Ground-state bootstrap of three planar rotors with antiferromagnetic coupling

The angles φⱼ have period 2π, and nⱼ = −i ∂/∂φⱼ has no cut-off. H = n₁² + n₂² + n₃² + V, with
  V = −cos 2φ₁ + cos(φ₁ − φ₃) + cos(φ₁ − φ₂) − cos 2φ₂ + cos(φ₂ − φ₃) − cos 2φ₃.
Bound the ground energy E₀ on both sides.

Bounds are rounded outwards (lower ones down, upper ones up). Gaps and growth factors come from the printed numbers.

The ground state is invariant under (φ₁, φ₂, φ₃) → (−φ₁, −φ₂, −φ₃), (φ₁, φ₂, φ₃) → (φ₁ + π, φ₂ + π, φ₃ + π), (φ₂, φ₃) → (φ₃, φ₂) and (φ₁, φ₂) → (φ₂, φ₁). For an angle θ, write i[H, θ] = 2κm with [θ, m] = i, and V′ = i[m, V]. The stationarity of m sin tθ is the recursion 2κt⟨m cos tθ m⟩ = ⟨V′ sin tθ⟩ − ½κt³⟨cos tθ⟩. For instance, at t = 1:
  θ = 2φ₁: κ = 4, m = 0.5n₁, V′ = sin 2φ₁ − 0.5 sin(φ₁ − φ₃) − 0.5 sin(φ₁ − φ₂)
    ⟨m cos θ m⟩ = (2 − 8⟨cos 2φ₁⟩ − ⟨cos(φ₁ + φ₂)⟩ − ⟨cos(φ₁ + φ₃)⟩ − 2⟨cos 4φ₁⟩ + ⟨cos(3φ₁ − φ₃)⟩ + ⟨cos(3φ₁ − φ₂)⟩)/32
  θ = φ₁ − φ₃: κ = 2, m = 0.5n₁ − 0.5n₃, V′ = sin 2φ₁ − sin(φ₁ − φ₃) − 0.5 sin(φ₁ − φ₂) − 0.5 sin(φ₂ − φ₃) − sin 2φ₃
    ⟨m cos θ m⟩ = (−2 + 4⟨cos(φ₁ + φ₃)⟩ − 4⟨cos(φ₁ − φ₃)⟩ − ⟨cos(φ₁ − φ₂)⟩ − ⟨cos(φ₂ − φ₃)⟩ − 2⟨cos(3φ₁ − φ₃)⟩ + 2⟨cos(2φ₁ − 2φ₃)⟩ + ⟨cos(2φ₁ − φ₂ − φ₃)⟩ + ⟨cos(φ₁ + φ₂ − 2φ₃)⟩ − 2⟨cos(φ₁ − 3φ₃)⟩)/16

For a real periodic F, H is the local energy ε = (H exp F)/exp F plus a positive form in the operators ∂ⱼ − ∂ⱼF. Take
  F = 0.2 cos 2φ₁ − 0.2 cos(φ₁ − φ₃) − 0.2 cos(φ₁ − φ₂) + 0.2 cos 2φ₂ − 0.2 cos(φ₂ − φ₃) + 0.2 cos 2φ₃
  ∂₁F = −0.4 sin 2φ₁ + 0.2 sin(φ₁ − φ₃) + 0.2 sin(φ₁ − φ₂)
  ∂₂F = −0.2 sin(φ₁ − φ₂) − 0.4 sin 2φ₂ + 0.2 sin(φ₂ − φ₃)
  ∂₃F = −0.2 sin(φ₁ − φ₃) − 0.2 sin(φ₂ − φ₃) − 0.4 sin 2φ₃
  ε = −0.36 − 0.2 cos 2φ₁ + 0.16 cos(φ₁ + φ₂) + 0.16 cos(φ₁ + φ₃) + 0.56 cos(φ₁ − φ₃) + 0.56 cos(φ₁ − φ₂) − 0.2 cos 2φ₂ + 0.16 cos(φ₂ + φ₃) + 0.56 cos(φ₂ − φ₃) − 0.2 cos 2φ₃ + 0.08 cos 4φ₁ − 0.08 cos(3φ₁ − φ₃) − 0.08 cos(3φ₁ − φ₂) + 0.04 cos(2φ₁ − 2φ₃) + 0.04 cos(2φ₁ − φ₂ − φ₃) + 0.04 cos(2φ₁ − 2φ₂) + 0.04 cos(φ₁ + φ₂ − 2φ₃) − 0.08 cos(φ₁ − 3φ₃) + 0.04 cos(φ₁ − 2φ₂ + φ₃) − 0.08 cos(φ₁ − 3φ₂) + 0.08 cos 4φ₂ − 0.08 cos(3φ₂ − φ₃) + 0.04 cos(2φ₂ − 2φ₃) − 0.08 cos(φ₂ − 3φ₃) + 0.08 cos 4φ₃
A sum of squares proves ε ≥ −1.36, so E₀ ≥ −1.36.

At level L, an operator O combines products of up to L of V's exponentials, and of up to L − 1 with one nⱼ. Every state has ⟨O†O⟩ ≥ 0, and the ground state is stationary and has ⟨O†[H, O]⟩ ≥ 0 too. The least and greatest ⟨H⟩ that they allow bound E₀, by exactly checked semidefinite duals. The gap is from the lower bound to the best trial energy, relative to the energy gained from V, −E₀ ≈ 0.877.

L | operators | lower, from ⟨O†O⟩ alone | lower | upper | gap | seconds
1 | 16 | −1.489 | −1.251 | none | 0.43 | 0.09
2 | 106 | −0.905 | −0.8832 | 1.813 | 0.0068 | 3

Trial states give E₀ ≤ −0.541 (a product state) and E₀ ≤ −0.8772 (all |nⱼ| ≤ 9). With constraints left out at level 2:

restriction | lower | distance from the best trial energy grows by
no exponential multiplies an nⱼ | −0.916 | ×6.5
only multiples of one term's angle | −0.957 | ×13
⟨O†[H, O]⟩ ≥ 0 only at level 1, stationarity kept | −0.898 | ×3.5
no product of two exponentials | −0.999 | ×20
no new operator uses φ₁ − φ₃, φ₁ − φ₂ or φ₂ − φ₃ | −1.029 | ×25

The constraints bound other means too. The last two columns are uncertified.

mean of | certified at level 2, with ⟨H⟩ ≤ the trial energy | an optimum of ⟨O†O⟩ ≥ 0 at level 1 | product state
cos(φ₁ − φ₂) | [−0.258, −0.242] | −0.30 | −0.51
cos 2φ₁ | [0.260, 0.296] | 0.44 | 0.36
n₁² | [0.216, 0.259] | 0.24 | 0.41
n₁n₂ | [−0.0401, −0.0306] | −0.0050 | 0 within 10⁻⁴

Second-order perturbation theory gives −1.125, which is provably too low.